Checking a proposed bound for eight Majorana fermions with ten couplings

The γᵢ are Hermitian, with γᵢγⱼ + γⱼγᵢ = 2δᵢⱼ, and act on 16 states, of both fermion parities. A string is a Hermitian product such as iγ₁γ₂, and squares to 1. A bound on the lowest eigenvalue E₀ is claimed by adding the numbered lines. Is the proof sound, and is the claim true?
  (a) H = −2iγ₁γ₂ + iγ₂γ₄ − 3iγ₇γ₈ − γ₁γ₂γ₃γ₄ + 3γ₁γ₂γ₅γ₈ + γ₁γ₃γ₄γ₆ + 2γ₁γ₃γ₄γ₈ − γ₁γ₅γ₆γ₇ − 2γ₂γ₄γ₅γ₇ + 2γ₂γ₄γ₆γ₇
    (1) −2iγ₁γ₂ + γ₁γ₃γ₄γ₆ − 2γ₂γ₄γ₅γ₇ + 2γ₁γ₃γ₄γ₈ ≥ −√13, as these anticommute
    (2) iγ₂γ₄ ≥ −1
    (3) −γ₁γ₂γ₃γ₄ − γ₁γ₅γ₆γ₇ ≥ −√2, as these anticommute
    (4) 2γ₂γ₄γ₆γ₇ + 3γ₁γ₂γ₅γ₈ − 3iγ₇γ₈ ≥ −√22, as these anticommute
    Claim: E₀ ≥ −1 − √2 − √13 − √22
  (b) H = −2iγ₁γ₂ − iγ₂γ₄ − 2iγ₇γ₈ − γ₁γ₂γ₃γ₄ − γ₁γ₂γ₅γ₈ − 3γ₁γ₃γ₄γ₆ − γ₁γ₃γ₄γ₈ + 2γ₁γ₅γ₆γ₇ + 3γ₂γ₄γ₅γ₇ + γ₂γ₄γ₆γ₇
    (1) −2iγ₁γ₂ − 3γ₁γ₃γ₄γ₆ + 3γ₂γ₄γ₅γ₇ − γ₁γ₃γ₄γ₈ ≥ −√23, as these anticommute
    (2) −iγ₂γ₄ ≥ −1
    (3) −γ₁γ₂γ₃γ₄ + 2γ₁γ₅γ₆γ₇ ≥ −√5, as these anticommute
    (4) γ₂γ₄γ₆γ₇ − γ₁γ₂γ₅γ₈ − 2iγ₇γ₈ ≥ −2, as when one string is ±1 the rest have mean 0
    Claim: E₀ ≥ −3 − √5 − √23

Proved bounds are rounded outwards (lower ones down, upper ones up). Percentages come from the rounded numbers as printed.

(a) Line by line:
(1) (−2iγ₁γ₂ + γ₁γ₃γ₄γ₆ − 2γ₂γ₄γ₅γ₇ + 2γ₁γ₃γ₄γ₈)² = 13, so the minimum is −√13.
(2) (iγ₂γ₄)² = 1, so the minimum is −1.
(3) (−γ₁γ₂γ₃γ₄ − γ₁γ₅γ₆γ₇)² = 2, so the minimum is −√2.
(4) (2γ₂γ₄γ₆γ₇ + 3γ₁γ₂γ₅γ₈ − 3iγ₇γ₈)² = 22, so the minimum is −√22.
The left sides add up to H. So the proof is sound, and E₀ ≥ −1 − √2 − √13 − √22 ≥ −10.7102.

For an upper bound, start from the uniform mixture with iγ₁γ₂ = iγ₅γ₈ = 1, iγ₃γ₄ = −1. With c = cos θ and s = sin θ, U = exp(iθG/2) has U†PU = cP + i·sPG if P anticommutes with G. Apply U in turn for
  G = γ₁γ₂γ₅γ₇, c₁ = 21/29, s₁ = −20/29
  G = γ₁γ₄γ₅γ₇, c₂ = 15/17, s₂ = −8/17
  G = iγ₂γ₈, c₃ = 12/13, s₃ = −5/13
  G = γ₁γ₄γ₆γ₇, c₄ = 24/25, s₄ = 7/25
Only products of the fixed strings have nonzero means in the starting state, so ⟨iγ₁γ₂⟩ = c₂c₃c₄ = 864/1105, ⟨iγ₂γ₄⟩ = ⟨γ₁γ₃γ₄γ₆⟩ = ⟨γ₁γ₅γ₆γ₇⟩ = 0, ⟨iγ₇γ₈⟩ = −s₁c₂c₃c₄ = 3456/6409, ⟨γ₁γ₂γ₃γ₄⟩ = c₃ = 12/13, ⟨γ₁γ₂γ₅γ₈⟩ = −c₁c₄ = −504/725, ⟨γ₁γ₃γ₄γ₈⟩ = s₃ = −5/13, ⟨γ₂γ₄γ₅γ₇⟩ = −s₂c₃ = 96/221, ⟨γ₂γ₄γ₆γ₇⟩ = −c₂c₃s₄ = −252/1105. This gives ⟨H⟩ = −2·(864/1105) − 3·(3456/6409) − 12/13 + 3·(−504/725) + 2·(−5/13) − 2·(96/221) + 2·(−252/1105) ≤ −8.2842.

Hence −10.7102 ≤ E₀ ≤ −8.2842, a gap of 29% of the trial energy's depth below the spectrum's mean (at 0). Numerically (uncertified) E₀ ≈ −9.2070, so the lower bound has 62% of the slack.

(b) Line by line:
(1) (−2iγ₁γ₂ − 3γ₁γ₃γ₄γ₆ + 3γ₂γ₄γ₅γ₇ − γ₁γ₃γ₄γ₈)² = 23, so the minimum is −√23.
(2) (−iγ₂γ₄)² = 1, so the minimum is −1.
(3) (−γ₁γ₂γ₃γ₄ + 2γ₁γ₅γ₆γ₇)² = 5, so the minimum is −√5.
(4) (γ₂γ₄γ₆γ₇ − γ₁γ₂γ₅γ₈ − 2iγ₇γ₈)² = 6, so the minimum is −√6, not −2. It is reached where no one string is ±1.
The left sides add up to H. With line (4) corrected, the argument proves only E₀ ≥ −√23 − 1 − √5 − √6 = −1 − √5 − √6 − √23 ≥ −10.4814, against the claimed −3 − √5 − √23 ≈ −10.0319.

For an upper bound, start from the uniform mixture with γ₂γ₄γ₅γ₇ = γ₁γ₅γ₆γ₇ = −1, γ₁γ₂γ₅γ₈ = 1. Apply U in turn for
  G = iγ₁γ₂γ₃γ₅γ₆γ₇, c₁ = 4/5, s₁ = −3/5
  G = γ₁γ₅γ₆γ₈, c₂ = 12/13, s₂ = 5/13
  G = γ₂γ₅γ₆γ₇, c₃ = 24/25, s₃ = 7/25
  G = γ₁γ₄γ₅γ₈, c₄ = 12/13, s₄ = −5/13
Then ⟨iγ₁γ₂⟩ = c₂s₃c₄ = 1008/4225, ⟨iγ₂γ₄⟩ = −c₁c₂s₄ = 48/169, ⟨iγ₇γ₈⟩ = s₂c₃c₄ = 288/845, ⟨γ₁γ₂γ₃γ₄⟩ = ⟨γ₁γ₃γ₄γ₈⟩ = ⟨γ₂γ₄γ₆γ₇⟩ = 0, ⟨γ₁γ₂γ₅γ₈⟩ = c₁c₂c₄ = 576/845, ⟨γ₁γ₃γ₄γ₆⟩ = −s₁c₃ = 72/125, ⟨γ₁γ₅γ₆γ₇⟩ = −c₂c₃ = −288/325, ⟨γ₂γ₄γ₅γ₇⟩ = −c₁c₂c₃ = −1152/1625. This gives ⟨H⟩ = −2·(1008/4225) − 48/169 − 2·(288/845) − 576/845 − 3·(72/125) + 2·(−288/325) + 3·(−1152/1625) ≤ −7.7515. That does not contradict the claim.

On any set of mutually anticommuting strings P, Σ⟨P⟩² ≤ 1, because the operator Σ⟨P⟩P has the mean Σ⟨P⟩² and squares to that same number. These inequalities can be added with weights. The weighted sets
  6 × {iγ₁γ₂, γ₁γ₃γ₄γ₆, γ₁γ₃γ₄γ₈, γ₂γ₄γ₅γ₇}
  3 × {γ₁γ₂γ₃γ₄, γ₁γ₃γ₄γ₈, γ₁γ₅γ₆γ₇}
  3 × {iγ₂γ₄, γ₁γ₂γ₅γ₈, γ₁γ₃γ₄γ₆}
  4 × {iγ₇γ₈, γ₁γ₃γ₄γ₈, γ₂γ₄γ₅γ₇, γ₂γ₄γ₆γ₇}
  2 × {iγ₇γ₈, γ₁γ₃γ₄γ₈, γ₁γ₅γ₆γ₇}
add up to 6⟨iγ₁γ₂⟩² + 3⟨iγ₂γ₄⟩² + 6⟨iγ₇γ₈⟩² + 3⟨γ₁γ₂γ₃γ₄⟩² + 3⟨γ₁γ₂γ₅γ₈⟩² + 9⟨γ₁γ₃γ₄γ₆⟩² + 15⟨γ₁γ₃γ₄γ₈⟩² + 5⟨γ₁γ₅γ₆γ₇⟩² + 10⟨γ₂γ₄γ₅γ₇⟩² + 4⟨γ₂γ₄γ₆γ₇⟩² ≤ 18. By Cauchy–Schwarz, with each squared coupling divided by its coefficient in that sum,
  ⟨H⟩² ≤ 18·(4/6 + 1/3 + 4/6 + 1/3 + 1/3 + 9/9 + 1/15 + 4/5 + 9/10 + 1/4) = 963/10,
so E₀ ≥ −9.8133. The claim is true, though its proof was not sound.

Hence −9.8133 ≤ E₀ ≤ −7.7515, a gap of 27% of the trial energy's depth below the spectrum's mean (at 0). Numerically E₀ ≈ −8.8635, so the upper bound has 54% of the slack.